Raising a lower bound with many small moment matrices: 4 electrons in 5 orbitals of the molecule CBCB(C)C with its C1–H9 bond stretched to 1.95 Å

The molecule C₄H₁₂B₂ (SMILES CBCB(C)C, with its heavy atoms numbered from the left), with its C1–H9 bond stretched from 1.09 to 1.95 Å. Bond lengths in Å: B2–H10 1.17. We keep 4 electrons in 5 localized RHF/6-31G orbitals, and freeze the other 42. Filled in the mean field: 1 = σ(C1–H9), 2 = σ(B2–H10). Empty: 3 = p(B2), 4 = σ*(C1–H9), 5 = σ*(B2–H10).

Let a_p and b_p remove an up and a down electron from orbital p, and E_pq = a_p†a_q + b_p†b_q. Then H = Σ h_pq E_pq + ½ Σ (pq|rs) (E_pq E_rs − δ_qr E_ps) is defined by these rounded integrals, with h_pq = h_qp and (pq|rs) = (qp|rs) = (rs|pq). Any others are set to zero. That can drop small repulsion integrals, apart from their mean field, which we add to h. With that and the rounding, this H is only a model of the active space. Energies are in millihartree.
h11 = −1194, h22 = −1566, h33 = −1028, h44 = −976, h55 = −716, h12 = 28, h13 = 2, h14 = −57, h15 = 17, h24 = −7, h25 = 4, h34 = 5, h45 = 58
(11|11) = 461, (11|22) = 178, (11|33) = 215, (11|44) = 466, (11|55) = 191, (22|22) = 628, (22|33) = 411, (22|44) = 197, (22|55) = 594, (33|33) = 484, (33|44) = 237, (33|55) = 426, (44|44) = 519, (44|55) = 211, (55|55) = 606
(12|12) = 3, (14|14) = 159, (15|15) = 4, (23|23) = 36, (24|24) = 5, (25|25) = 142, (35|35) = 30, (45|45) = 4
(11|12) = −6, (11|13) = 3, (11|14) = −27, (11|15) = 23, (11|24) = −20, (11|25) = 23, (22|12) = 10, (22|13) = −3, (22|14) = 43, (22|15) = −25, (22|24) = 36, (22|25) = −50, (22|45) = 3, (33|12) = −5, (33|13) = −3, (33|14) = 50, (33|15) = −11, (33|24) = 14, (33|25) = 78, (33|45) = 13, (44|12) = −10, (44|13) = 3, (44|14) = 18, (44|15) = 24, (44|24) = −23, (44|25) = 26, (44|45) = 6, (55|12) = 8, (55|13) = −3, (55|14) = 44, (55|15) = −24, (55|24) = 32, (55|25) = −49, (55|45) = 4
(12|14) = −12, (12|24) = 2, (12|25) = −10, (12|45) = −2, (13|23) = −2, (13|35) = −2, (14|15) = −6, (14|24) = −2, (14|25) = 6, (14|34) = 2, (14|45) = 19, (15|24) = −3, (15|25) = 7, (23|34) = 2, (23|35) = 29, (24|25) = −5, (25|45) = 12

E₀ is the lowest energy of this finite-basis H for 4 electrons with total spin 0. ⟨H⟩ is linear in the moments γ_pq = ⟨E_pq⟩ and Γ(pq|rs) = ⟨E_pq E_rs⟩ − δ_qr γ_ps, the spin-free one- and two-electron reduced density matrices (RDMs). As H is real, we can take the state to be real, with γ_pq = γ_qp and Γ(pq|rs) = Γ(rs|pq) = Γ(qp|sr). Minimizing ⟨H⟩ over all values of the moments that meet a chosen set of necessary conditions is a semidefinite program, and gives a lower bound (the variational 2-RDM method, or bootstrap).

Our operators are the excitations E_pq, the triplet excitations M_pq = √6 b_p†a_q, the singlet pairs S_pq = b_q a_p + b_p a_q, the triplet pairs T_pq = √6 a_q a_p, the hole pairs S† and T†, and c_p = √2 a_p and c†. The square roots only clear fractions. Averaging a state over all directions of its spin leaves γ and Γ unchanged, so we always do so, for trial states too. Then γ and Γ determine the averages of our operators' products. Normal ordering gives
⟨M_pq†M_rs⟩ = 3δ_pr γ_qs − Γ(qp|rs) − 2Γ(qs|rp)
⟨S_pq†S_rs⟩ = Γ(pr|qs) + Γ(ps|qr)
For holes, add 2δ_pq w_rs + 2δ_rs w_pq − δ_ps w_rq − δ_rq w_ps to each Γ(pq|rs), where w = δ − γ.

The N-representability conditions that we impose are:
- Sum rules, two for the number of electrons and one for the total spin: Σ γ_pp = 4, Σ_r Γ(pq|rr) = 3γ_pq and Σ_r Γ(pr|rq) = 0.
- Box bounds: 0 ≤ γ_pp ≤ 2, 0 ≤ Γ(pp|qq) ≤ 4, and any other γ is within ±1 and Γ within ±2.
- ⟨A†A⟩ ≥ 0 for each single operator A above.
- The square O†O has ⟨O†O⟩ ≥ 0 for every real combination O of the operators in a chosen basis, so that their moment matrix ⟨A†B⟩ is positive semidefinite. It has a block for each type of operator, and the constant 1 counts as type E. Complete blocks give the P (S, T), Q (S†, T†) and G (E, M) conditions.

This H is small enough to diagonalize, so we do that first. To make a trial state, we take the main kets of the exact lowest state, and optimize and round their amplitudes. This trial state, which we don't normalize, gives an upper bound. In its kets, pq creates the singlet pair a_p†b_q† + a_q†b_p†, and pp creates a_p†b_p†.
ψ = 200|11 22⟩ − 54|22 44⟩ − 16|11 55⟩ − 6|11 33⟩ + 5|14 22⟩ + 4|22 45⟩ + 4|44 55⟩ + 2|33 44⟩ + |11 45⟩ + |12 44⟩ + |12 55⟩ + |15 24⟩ − |24 55⟩
Its energy is U ≈ −3781.115, and its correlation energy, counted from its first ket, is 56. The orbitals hold 1.86, 1.99, 0.00, 0.14 and 0.01 electrons. By the gap we mean U minus the lower bound, and by a gain or loss a rise or fall of the lower bound. We also solve with complete blocks beforehand, and use that bound and E₀ to judge our progress and decide when to stop.

We start with these operators in the basis:
Complete blocks: S, T
The bound is then −3879.6.

Small matrices are cheaper than large ones, so instead of enlarging that basis we now choose small sets of operators of one type, and require each set's own moment matrix to be positive semidefinite. Sets may overlap. A step can start a new set, extend one, or merge two, and its cost is the number of new entries below the diagonal. At each step we look for moves that would rule out the current minimizer, and shortlist them by cheap estimates that use ψ. We try each candidate by solving again, and keep the one that gains most for its cost. Those that we show or work through are picked afterwards: the best of each sort of move, and a random sample of the others. Choices are made before rounding, and ties or very near ties are broken arbitrarily. Gains, losses and computed bounds follow from the rounded gaps, so a very small gain or loss shows as zero. Moments, matrix entries, weights and other diagnostics are each rounded from unrounded values, so they can disagree in the last digits, or show as zero when small. Numbers are computed in floating point unless they are called proved. Proved bounds are rounded outwards, and the windows between them come from the printed numbers, as do percentages. By the minimizer we mean the optimal moments, taken near their analytic centre if they aren't unique.

Steps 1 to 5, showing only what we keep:
step | gap | choice | cost | gain
1 | 98.5 | start {S12†, S22†} | 1 | 18.2
2 | 80.3 | start {M21, M24} | 1 | 20.7
3 | 59.6 | start {S22†, S25†} | 1 | 12.4
4 | 47.2 | start {S12†, S14†} | 1 | 15.0
5 | 32.2 | start {M21, M25} | 1 | 4.9

The dual solution is a certificate: it writes ⟨H⟩ as the bound plus nonnegative terms, such as weighted squares. A term's slack is its value in ψ, so the slacks add up to the gap and show where the bound, or ψ, falls short. In a tight certificate, an operator's square can therefore have a large weight only if the operator nearly annihilates ψ. A certificate's split into squares isn't unique, so squares that we quote in different places can come from different splits.

Step 6. The gap is 27.25. We try 22 candidates, and show 6.
Slack in each block or other part of the certificate, leaving out any that rounds to zero: single operators 0.1, M 3.8, S 17.1, S† 1.8, T 4.5.
Terms with most slack, taking at most one from each block: the square of S55 + 0.37 S33 + 0.23 S22 − 0.19 S45 + … with weight 129 has 10; the square of T45 + 0.59 T15 − 0.3 T24 − 0.24 T25 + … with weight 32 has 3.2; the square of M21 − 0.4 M24 with weight 56 has 2.3.
The off-diagonal moments that lower the minimizer's energy most, relative to ψ, are Γ(25|25) = −0.27 (−0.16 in ψ; coefficient 142 in ⟨H⟩, counting every term with this moment), Γ(14|33) = −0.13 (0.00 in ψ; coefficient 100 in ⟨H⟩) and Γ(22|24) = −0.14 (0.00 in ψ; coefficient 72 in ⟨H⟩).
The minimizer has Γ(22|22) = 1.74 (1.99 in ψ) and Γ(12|22) = −0.14 (0.00 in ψ; coefficient 20 in ⟨H⟩). For A = S22†, B = S25† and C = S12†,
⟨A†A⟩ = 4 − 4γ22 + 2Γ(22|22) = 0.11
⟨A†B⟩ = −2γ25 + 2Γ(22|25) = 0.11, ⟨B†B⟩ = 2 − γ22 − γ55 + Γ(22|55) + Γ(25|52) = 0.12
⟨A†C⟩ = −2γ12 + 2Γ(12|22) = −0.17, ⟨B†C⟩ = −γ15 + Γ(12|25) + Γ(15|22) = 0.05, ⟨C†C⟩ = 2 − γ11 − γ22 + Γ(11|22) + Γ(12|21) = 0.25
So O = A − 0.8B + 0.6C has ⟨O†O⟩ = −0.15, against 0.033 in ψ.
candidate | a violated O | ⟨O†O⟩ | in ψ | cost | gain
merge {S12†, S22†} and {S22†, S25†} | S22† − 0.8 S25† + 0.6 S12† | −0.15 | 0.033 | 1 | 2.31
add S24† to {S12†, S22†} | S24† + 0.9 S22† | −0.39 | 0.038 | 2 | 3.86
add S55† to {S22†, S25†} | S22† − 0.8 S25† + 0.2 S55† | −0.10 | 0.063 | 2 | 3.11
start {M11, M21} | M21 + 0.6 M11 | −0.21 | 0.045 | 1 | 1.43
start {S11†, S44†} | S11† + 0.3 S44† | −0.23 | 0.007 | 1 | 3.61
start {S22†, S23†} | S23† − 0.9 S22† | −0.48 | 0.036 | 1 | 0.28
We start {S11†, S44†}.

Step 7. The gap is 23.64. We try 18 candidates, and show 4.
candidate | a violated O | ⟨O†O⟩ | in ψ | cost | gain
add M14 to {M21, M25} | M21 − 0.8 M14 | −1.7 | 0.31 | 2 | 3.01
add S24† to {S22†, S25†} | S22† + 0.9 S24† | −0.58 | 0.041 | 2 | 4.78
start {M14, M21} | M21 − 0.8 M14 | −1.7 | 0.31 | 1 | 2.70
start {M22, M24} | M24 − 0.9 M22 | −0.85 | 0.005 | 1 | 3.87
We start {M22, M24}.

Step 8. The gap is 19.77. We try 26 candidates, and show 6.
Terms with most slack: the square of S55 + 0.34 S33 − 0.24 S45 − 0.22 S15 + … with weight 148 has 7; the square of T45 + 0.56 T15 − 0.32 T25 − 0.27 T24 + … with weight 32 has 3.5.
Off the diagonal, the energy is lowered most by Γ(25|25) = −0.28 (−0.16 in ψ; coefficient 142 in ⟨H⟩), Γ(14|33) = −0.04 (0.00 in ψ; coefficient 100 in ⟨H⟩) and Γ(23|23) = −0.16 (−0.06 in ψ; coefficient 36 in ⟨H⟩).
The minimizer has Γ(22|22) = 1.87 (1.99 in ψ) and γ25 = −0.029 (0.000 in ψ; coefficient 8 in ⟨H⟩). For A = S22†, B = S25† and C = S33†,
⟨A†A⟩ = 4 − 4γ22 + 2Γ(22|22) = 0.037
⟨A†B⟩ = −2γ25 + 2Γ(22|25) = 0.034, ⟨B†B⟩ = 2 − γ22 − γ55 + Γ(22|55) + Γ(25|52) = 0.032
⟨A†C⟩ = 2Γ(23|23) = −0.32, ⟨B†C⟩ = 2Γ(23|53) = 0.00, ⟨C†C⟩ = 4 − 4γ33 + 2Γ(33|33) = 3.90
So O = A − 0.7B + 0.1C has ⟨O†O⟩ = −0.020, against 0.046 in ψ.
candidate | a violated O | ⟨O†O⟩ | in ψ | cost | gain
merge {S12†, S22†} and {S22†, S25†} | S22† − 0.9 S25† + 0.7 S12† | −0.089 | 0.033 | 1 | 1.11
add S55† to {S12†, S22†} | S22† + 0.1 S55† | −0.035 | 0.0056 | 2 | 1.52
add S33† to {S22†, S25†} | S22† − 0.7 S25† + 0.1 S33† | −0.020 | 0.046 | 2 | 0.68
add S55† to {S22†, S25†} | S22† + 0.1 S55† | −0.035 | 0.0056 | 2 | 3.02
start {E15, E42} | E15 − 0.15 E42 | −0.020 | 0.038 | 1 | 0.73
start {E25, E52} | E25 + 0.14 E52 | −0.0047 | 0.0075 | 1 | 0.35
We add S55† to {S22†, S25†}.

Step 9. The gap is 16.75. We try 23 candidates, and show 6.
Slack by part: single operators 0.1, M 2.7, S 8.1, S† 1.2, T 4.7.
candidate | a violated O | ⟨O†O⟩ | in ψ | cost | gain
merge {M21, M24} and {M22, M24} | M21 − 0.8 M22 | −0.063 | 0.045 | 1 | 0.34
merge {S12†, S22†} and {S22†, S25†, S55†} | S22† + 0.8 S12† − 0.6 S25† + 0.1 S55† | −0.11 | 0.007 | 2 | 1.21
add S24† to {S12†, S22†} | S12† + S22† + S24† | −0.14 | 0.048 | 2 | 1.08
add S12† to {S11†, S44†} | S11† − 0.7 S12† + 0.3 S44† | −0.10 | 0.007 | 2 | 1.12
start {E14, E25, E41} | E25 + 0.8 E14 + 0.4 E41 | −0.23 | 0.075 | 3 | 2.64
start {E25, E41} | E25 + 0.2 E41 | −0.018 | 0.083 | 1 | 0.28
We start {E14, E25, E41}.

Step 10. The gap is 14.11. We try 19 candidates, and show 5.
Terms with most slack: the square of S55 + 0.48 S33 − 0.41 S45 − 0.34 S15 + … with weight 94 has 4.9; the square of M21 + 0.75 M25 with weight 23 has 1.4.
Off the diagonal, the energy is lowered most by Γ(25|25) = −0.23 (−0.16 in ψ; coefficient 142 in ⟨H⟩), Γ(14|33) = −0.05 (0.00 in ψ; coefficient 100 in ⟨H⟩), Γ(14|22) = 0.01 (0.07 in ψ; coefficient 86 in ⟨H⟩) and Γ(12|12) = −1.39 (0.00 in ψ; coefficient 3 in ⟨H⟩).
The minimizer has Γ(12|12) = −1.39 (0.00 in ψ; coefficient 3 in ⟨H⟩), γ11 = 1.83, γ22 = 1.93, Γ(11|22) = 3.61 and Γ(12|21) = −1.77. For O = M12 − M21,
⟨O†O⟩ = [3γ22 − 2Γ(11|22) − Γ(12|21)] + [3γ11 − 2Γ(11|22) − Γ(12|21)] + 6Γ(12|12) = 0.34 + 0.04 − 8.34 = −7.96, against 0.46 in ψ.
candidate | a violated O | ⟨O†O⟩ | in ψ | cost | gain
merge {M21, M24} and {M22, M24} | M21 − 0.8 M22 | −0.064 | 0.045 | 1 | 0.35
merge {S12†, S22†} and {S22†, S25†, S55†} | S22† + 0.8 S12† − 0.6 S25† + 0.1 S55† | −0.11 | 0.007 | 2 | 1.22
add E52 to {E14, E25, E41} | E25 + 0.5 E14 + 0.2 E41 + 0.2 E52 | −0.044 | 0.035 | 3 | 2.18
start {E12, E21} | E12 + E21 | −2.6 | 0.15 | 1 | 0.53
start {M12, M21} | M12 − M21 | −8.0 | 0.46 | 1 | 0.58
We add E52 to {E14, E25, E41}.

Step 11. The gap is 11.93. We try 18 candidates, and show 7.
Slack by part: E 0.5, M 2.5, S 6.7, S† 1.1, T 1.1.
candidate | a violated O | ⟨O†O⟩ | in ψ | cost | gain
merge {S12†, S22†} and {S12†, S14†} | S14† + 0.8 S22† | −0.19 | 0.022 | 1 | 0.41
merge {S12†, S22†} and {S22†, S25†, S55†} | S22† + 0.8 S12† − 0.6 S25† + 0.1 S55† | −0.11 | 0.007 | 2 | 1.21
add M12 to {M21, M25} | M12 − M21 | −9.1 | 0.46 | 2 | 0.79
add S24† to {S12†, S22†} | S12† + S22† + S24† | −0.16 | 0.048 | 2 | 1.05
add S25† to {S12†, S22†} | S12† + 0.9 S22† − 0.9 S25† | −0.087 | 0.029 | 2 | 0.70
add S55† to {S12†, S22†} | S22† + 0.7 S12† + 0.1 S55† | −0.047 | 0.0059 | 2 | 0.51
start {M12, M21} | M12 − M21 | −9.1 | 0.46 | 1 | 0.78
We start {M12, M21}.

Step 12. The gap is 11.15. We try 24 candidates, and show 6.
The minimizer has Γ(22|22) = 1.88 (1.99 in ψ) and Γ(22|24) = −0.04 (0.00 in ψ; coefficient 72 in ⟨H⟩). For A = S22†, B = S24† and C = S25†,
⟨A†A⟩ = 4 − 4γ22 + 2Γ(22|22) = 0.066
⟨A†B⟩ = −2γ24 + 2Γ(22|24) = −0.052, ⟨B†B⟩ = 2 − γ22 − γ44 + Γ(22|44) + Γ(24|42) = 0.072
⟨A†C⟩ = −2γ25 + 2Γ(22|25) = 0.029, ⟨B†C⟩ = −γ45 + Γ(22|45) + Γ(24|52) = 0.029, ⟨C†C⟩ = 2 − γ22 − γ55 + Γ(22|55) + Γ(25|52) = 0.049
So O = A + B − 0.9C has ⟨O†O⟩ = −0.031, against 0.044 in ψ.
candidate | a violated O | ⟨O†O⟩ | in ψ | cost | gain
merge {S12†, S22†} and {S22†, S25†, S55†} | S22† + 0.7 S12† − 0.6 S25† + 0.1 S55† | −0.11 | 0.007 | 2 | 1.26
add M15 to {M22, M24} | M15 + M22 − 0.9 M24 | −0.095 | 0.010 | 2 | 0.49
add S14† to {S11†, S44†} | S11† − S14† + 0.3 S44† | −0.31 | 0.015 | 2 | 2.56
add S24† to {S22†, S25†, S55†} | S22† + 0.7 S24† − 0.6 S25† + 0.1 S55† | −0.061 | 0.012 | 3 | 0.80
start {M12, M23} | M23 − 0.8 M12 | −0.62 | 0.27 | 1 | 0.06
start {S11†, S14†} | S14† − 0.5 S11† | −0.087 | 0.047 | 1 | 1.11
We add S14† to {S11†, S44†}.

Step 13. The gap is 8.59. We try 22 candidates, and show 6.
Slack by part: E 0.2, M 1.4, S 5.1, S† 1.1, T 0.8.
Terms with most slack: the square of S33 + 0.99 S55 − 0.85 S15 − 0.56 S45 + … with weight 30 has 2.8; the square of M21 + 0.58 M25 with weight 25 has 1.3; the square of T25 + 0.49 T14 − 0.28 T45 + 0.22 T24 + … with weight 74 has 0.6.
Off the diagonal, the energy is lowered most by Γ(25|25) = −0.192 (−0.158 in ψ; coefficient 142 in ⟨H⟩), Γ(23|23) = −0.14 (−0.06 in ψ; coefficient 36 in ⟨H⟩) and Γ(12|52) = 0.11 (0.00 in ψ; coefficient −20 in ⟨H⟩).
The minimizer has Γ(12|52) = 0.114 (0.00 in ψ; coefficient −20 in ⟨H⟩), γ22 = 1.97, γ55 = 0.023, Γ(11|22) = 3.66, Γ(12|21) = −1.81, Γ(22|55) = 0.00 and Γ(25|52) = 0.00. For O = M25 + 0.6 M12,
⟨O†O⟩ = [3γ55 − 2Γ(22|55) − Γ(25|52)] + 0.36[3γ22 − 2Γ(11|22) − Γ(12|21)] − 3.6Γ(12|52) = 0.07 + 0.14 − 0.41 = −0.20, against 0.19 in ψ.
candidate | a violated O | ⟨O†O⟩ | in ψ | cost | gain
merge {M21, M25} and {M12, M21} | M25 + 0.6 M12 | −0.20 | 0.19 | 1 | 0.36
merge {S12†, S22†} and {S22†, S25†, S55†} | S22† + 0.8 S12† − 0.6 S25† + 0.1 S55† | −0.069 | 0.0067 | 2 | 0.87
add M23 to {M12, M21} | M21 + M23 | −0.17 | 0.046 | 2 | 0.19
add S25† to {S12†, S22†} | S25† − 0.9 S12† − 0.6 S22† | −0.044 | 0.015 | 2 | 0.55
add S33† to {S22†, S25†, S55†} | S22† + 0.1 S33† + 0.1 S55† | −0.015 | 0.022 | 3 | 1.16
start {S15†, S22†} | S22† − 0.8 S15† | −0.23 | 0.12 | 1 | 0.52
We start {S15†, S22†}.

Step 14. The gap is 8.07. We try 26 candidates, and show 6.
The minimizer has Γ(12|22) = −0.032 (−0.003 in ψ; coefficient 20 in ⟨H⟩) and Γ(22|22) = 1.957 (1.985 in ψ). For A = S22†, B = S12† and C = S55†,
⟨A†A⟩ = 4 − 4γ22 + 2Γ(22|22) = 0.039
⟨A†B⟩ = −2γ12 + 2Γ(12|22) = −0.041, ⟨B†B⟩ = 2 − γ11 − γ22 + Γ(11|22) + Γ(12|21) = 0.04
⟨A†C⟩ = 2Γ(25|25) = −0.39, ⟨B†C⟩ = 2Γ(15|25) = −0.04, ⟨C†C⟩ = 4 − 4γ55 + 2Γ(55|55) = 3.95
So O = A + 0.6B + 0.1C has ⟨O†O⟩ = −0.039, against 0.0058 in ψ.
candidate | a violated O | ⟨O†O⟩ | in ψ | cost | gain
merge {M21, M24} and {M22, M24} | M21 − 0.9 M22 | −0.064 | 0.046 | 1 | 0.51
add M23 to {M21, M24} | M21 + 0.9 M23 | −0.17 | 0.045 | 2 | 0.13
add S55† to {S12†, S22†} | S22† + 0.6 S12† + 0.1 S55† | −0.039 | 0.0058 | 2 | 0.51
add S33† to {S22†, S25†, S55†} | S22† + 0.1 S33† + 0.1 S55† | −0.017 | 0.022 | 3 | 1.21
start {M21, M22} | M21 − 0.9 M22 | −0.064 | 0.046 | 1 | 0.32
start {S24†, S25†} | S25† − 0.9 S24† | −0.032 | 0.012 | 1 | 0.22
We merge {M21, M24} and {M22, M24}.

Step 15. The gap is 7.56. We try 23 candidates, and show 8.
The minimizer has Γ(24|52) = 0.029 (0.010 in ψ; coefficient −10 in ⟨H⟩) and γ45 = −0.023 (−0.011 in ψ; coefficient 116 in ⟨H⟩). For A = S25† and B = S24†,
⟨A†A⟩ = 2 − γ22 − γ55 + Γ(22|55) + Γ(25|52) = 0.008
⟨A†B⟩ = −γ45 + Γ(22|45) + Γ(24|52) = 0.026, ⟨B†B⟩ = 2 − γ22 − γ44 + Γ(22|44) + Γ(24|42) = 0.014
So O = A − 0.9B has ⟨O†O⟩ = −0.027, against 0.012 in ψ.
candidate | a violated O | ⟨O†O⟩ | in ψ | cost | gain
merge {M21, M25} and {M21, M22, M24} | M24 + 0.9 M21 + 0.9 M25 − 0.7 M22 | −0.077 | 0.067 | 2 | 0.41
add M23 to {M21, M25} | M21 + M23 | −0.17 | 0.046 | 2 | 0.16
add S33† to {S22†, S25†, S55†} | S22† + 0.1 S33† + 0.1 S55† | −0.015 | 0.022 | 3 | 1.18
start {M11, M13} | M13 − 0.9 M11 | −0.17 | 0.004 | 1 | 0.17
start {M14, M21, M41} | M14 + M21 − 0.3 M41 | −0.29 | 0.044 | 3 | 0.35
start {M45, M55} | M55 − 0.8 M45 | −0.029 | 0.022 | 1 | 0.19
start {S11†, S24†, S44†} | S11† − S24† + 0.3 S44† | −0.22 | 0.017 | 3 | 0.47
start {S24†, S25†} | S25† − 0.9 S24† | −0.027 | 0.012 | 1 | 0.17
We add S33† to {S22†, S25†, S55†}.

Step 16. The gap is 6.38. We try 24 candidates, and show 6.
Slack by part: E 0.2, M 1.5, S 2.9, S† 0.9, T 0.9.
Off the diagonal, the energy is lowered most by Γ(25|25) = −0.190 (−0.158 in ψ; coefficient 142 in ⟨H⟩), Γ(25|44) = −0.032 (0.000 in ψ; coefficient 52 in ⟨H⟩) and Γ(14|14) = −0.512 (−0.502 in ψ; coefficient 159 in ⟨H⟩).
candidate | a violated O | ⟨O†O⟩ | in ψ | cost | gain
merge {M21, M25} and {M21, M22, M24} | M21 + M25 + 0.9 M24 − 0.8 M22 | −0.065 | 0.082 | 2 | 0.30
add M52 to {M21, M25} | M25 + 0.8 M21 − 0.1 M52 | −0.021 | 0.029 | 2 | 0.32
add S25† to {S12†, S14†} | S25† − 0.7 S12† | −0.023 | 0.0025 | 2 | 0.87
start {M11, M13, M22} | M13 − 0.6 M11 + 0.6 M22 | −0.15 | 0.002 | 3 | 0.35
start {S12†, S25†} | S25† − 0.7 S12† | −0.023 | 0.0025 | 1 | 0.57
start {S14†, S24†} | S24† − 0.9 S14† | −0.031 | 0.015 | 1 | 0.20
We start {S12†, S25†}.

Step 17. The gap is 5.81. We try 23 candidates, and show 6.
Terms with most slack: the square of S44 + 0.46 S25 + 0.3 S11 − 0.3 S24 + … with weight 57 has 1.3; the square of T25 + 0.55 T14 − 0.23 T45 + 0.22 T24 + … with weight 80 has 0.7.
The minimizer has Γ(24|52) = 0.031 (0.010 in ψ; coefficient −10 in ⟨H⟩) and γ45 = −0.023 (−0.011 in ψ; coefficient 116 in ⟨H⟩). For A = S24† and B = S25†,
⟨A†A⟩ = 2 − γ22 − γ44 + Γ(22|44) + Γ(24|42) = 0
⟨A†B⟩ = −γ45 + Γ(22|45) + Γ(24|52) = 0.028, ⟨B†B⟩ = 2 − γ22 − γ55 + Γ(22|55) + Γ(25|52) = 0.004
So O = A − 0.9B has ⟨O†O⟩ = −0.047, against 0.014 in ψ.
candidate | a violated O | ⟨O†O⟩ | in ψ | cost | gain
merge {S12†, S14†} and {S12†, S25†} | S14† + S25† − 0.7 S12† | −0.011 | 0.0053 | 1 | 0.30
add M44 to {M21, M25} | M44 + 0.8 M21 + 0.6 M25 | −0.076 | 0.045 | 2 | 0.27
add S24† to {S22†, S25†, S33†, S55†} | S24† − 0.9 S25† | −0.047 | 0.014 | 4 | 0.76
add S24† to {S12†, S25†} | S24† − 0.9 S25† | −0.047 | 0.014 | 2 | 0.81
start {E12, E25, E52} | E25 − 0.2 E12 + 0.1 E52 | −0.0080 | 0.0067 | 3 | 0.32
start {S24†, S25†} | S24† − 0.9 S25† | −0.047 | 0.014 | 1 | 0.61
We start {S24†, S25†}.

Step 18. The gap is 5.20. We try 21 candidates, and show 6.
The minimizer has Γ(12|41) = 0.019 (0.000 in ψ; coefficient −24 in ⟨H⟩) and γ24 = −0.017 (0.000 in ψ; coefficient −14 in ⟨H⟩). For A = S14†, B = S25† and C = S12†,
⟨A†A⟩ = 2 − γ11 − γ44 + Γ(11|44) + Γ(14|41) = 0.007
⟨A†B⟩ = Γ(12|45) + Γ(15|42) = −0.0014, ⟨B†B⟩ = 2 − γ22 − γ55 + Γ(22|55) + Γ(25|52) = 0.007
⟨A†C⟩ = −γ24 + Γ(11|24) + Γ(12|41) = 0.013, ⟨B†C⟩ = −γ15 + Γ(12|25) + Γ(15|22) = 0.013, ⟨C†C⟩ = 2 − γ11 − γ22 + Γ(11|22) + Γ(12|21) = 0.025
So O = A + B − 0.8C has ⟨O†O⟩ = −0.014, against 0.0053 in ψ.
candidate | a violated O | ⟨O†O⟩ | in ψ | cost | gain
merge {S12†, S14†} and {S12†, S25†} | S14† + S25† − 0.8 S12† | −0.014 | 0.0053 | 1 | 0.39
add S25† to {S12†, S14†} | S14† + S25† − 0.8 S12† | −0.014 | 0.0053 | 2 | 0.39
add S24† to {S11†, S14†, S44†} | S11† − S24† + 0.3 S44† | −0.26 | 0.017 | 3 | 0.66
start {M11, M13} | M13 − 0.9 M11 | −0.16 | 0.004 | 1 | 0.14
start {M13, M22} | M13 + 0.9 M22 | −0.15 | 0.001 | 1 | 0.11
start {M45, M55} | M55 − 0.8 M45 | −0.033 | 0.022 | 1 | 0.26
We merge {S12†, S14†} and {S12†, S25†}.

Step 19. The gap is 4.81. We try 20 candidates, and show 4.
The minimizer has Γ(45|55) = −0.010 (−0.001 in ψ; coefficient 8 in ⟨H⟩) and Γ(44|55) = 0.020 (0.002 in ψ). For A = M55 and B = M45,
⟨A†A⟩ = 3γ55 − 3Γ(55|55) = 0.004
⟨A†B⟩ = −3Γ(45|55) = 0.029, ⟨B†B⟩ = 3γ55 − 2Γ(44|55) − Γ(45|54) = 0.018
So O = A − 0.8B has ⟨O†O⟩ = −0.031, against 0.022 in ψ.
candidate | a violated O | ⟨O†O⟩ | in ψ | cost | gain
merge {S15†, S22†} and {S22†, S25†, S33†, S55†} | S22† − 0.4 S15† + 0.1 S55† + 0.04 S25† + 0.04 S33† | −0.034 | 0.025 | 3 | 0.41
add S24† to {S11†, S14†, S44†} | S11† − S24† + 0.3 S44† | −0.22 | 0.017 | 3 | 0.50
start {M45, M55} | M55 − 0.8 M45 | −0.031 | 0.022 | 1 | 0.23
start {S12†, S23†} | S12† − S23† | −0.077 | 0.014 | 1 | 0.05
We start {M45, M55}.

Steps 20 to 28, showing only what we keep:
step | gap | choice | cost | gain
20 | 4.58 | add S24† to {S11†, S14†, S44†} | 3 | 0.55
21 | 4.03 | add S45† to {S11†, S14†, S24†, S44†} | 4 | 0.61
22 | 3.42 | merge {S15†, S22†} and {S22†, S25†, S33†, S55†} | 3 | 0.44
23 | 2.975 | start {M11, M13} | 1 | 0.114
24 | 2.861 | merge {S24†, S25†} and {S15†, S22†, S25†, S33†, S55†} | 4 | 0.350
25 | 2.511 | start {M11, M25} | 1 | 0.081
26 | 2.430 | start {E15, E42} | 1 | 0.065
27 | 2.365 | merge {E14, E25, E41, E52} and {E15, E42} | 8 | 0.385
28 | 1.980 | add M52 to {M11, M25} | 2 | 0.085

We stop here to keep the program small. We end with 11 sets and 54 entries, for which the bound is −3783.010 and the gap is 1.895:
set | loss if removed
E14, E15, E25, E41, E42, E52 | 4.68
M21, M25 | 0.000
M12, M21 | 2.33
M21, M22, M24 | 0.250
M45, M55 | 0.000
M11, M13 | 0.129
M11, M25, M52 | 0.261
S12†, S22† | 0.000
S12†, S14†, S25† | 1.46
S11†, S14†, S24†, S44†, S45† | 9.65
S15†, S22†, S24†, S25†, S33†, S55† | 13.79
Merging all the sets of each type would take 115 entries and leave a gap of 1.332.

Completing every block, which gives all of P, Q and G, would leave a gap of 0.478. Adding the T1 and T2 conditions as well, ⟨O†O + OO†⟩ ≥ 0 for every cubic O, would leave 0.172.

The sum-of-squares certificate for the conditions that we chose, rounded to rational numbers and verified in exact arithmetic, proves E₀ ≥ −3783.011. These are some of its main squares:
weight | operator | slack
282 | E25 + 0.17 E15 + 0.09 E52 + 0.05 E14 + … | 0.18
236 | T25 + 0.14 T15 + 0.07 T24 + 0.06 T45 + … | 0.10
170 | S14 − 0.08 S25 + 0.06 S45 − 0.05 S44 + … | 0.07
139 | S22† − 0.21 S25† + 0.16 S24† + 0.09 S55† + … | 0.16
117 | S55 − 0.24 S25 − 0.18 S15 + 0.09 S22 + … | 0.09
71 | S11† − 0.43 S14† + 0.26 S44† − 0.08 S24† + … | 0.04
To see why E25 and E52 go together, note that E25|11 55⟩ = E52|11 22⟩. These kets have amplitudes −16 and 200 in ψ, so they cancel in E25 + 0.08 E52. Its square averages to 0.00021 in ψ, against 0.013 for E25 alone.
Since T25 takes an electron from the nearly empty σ*(B2–H10), it nearly annihilates ψ, and its square averages to only 0.0026 there.
Since S14 takes an electron from the nearly empty σ*(C1–H9), it nearly annihilates ψ, and its square averages to only 0.0024 there.

With the trial state, we have proved −3783.011 ≤ E₀ ≤ −3781.115, a window of 1.896, or 3.4% of ψ's correlation energy. Our earlier diagonalization gave E₀ ≈ −3781.287, so the lower bound is off by 1.724 and the upper by 0.172.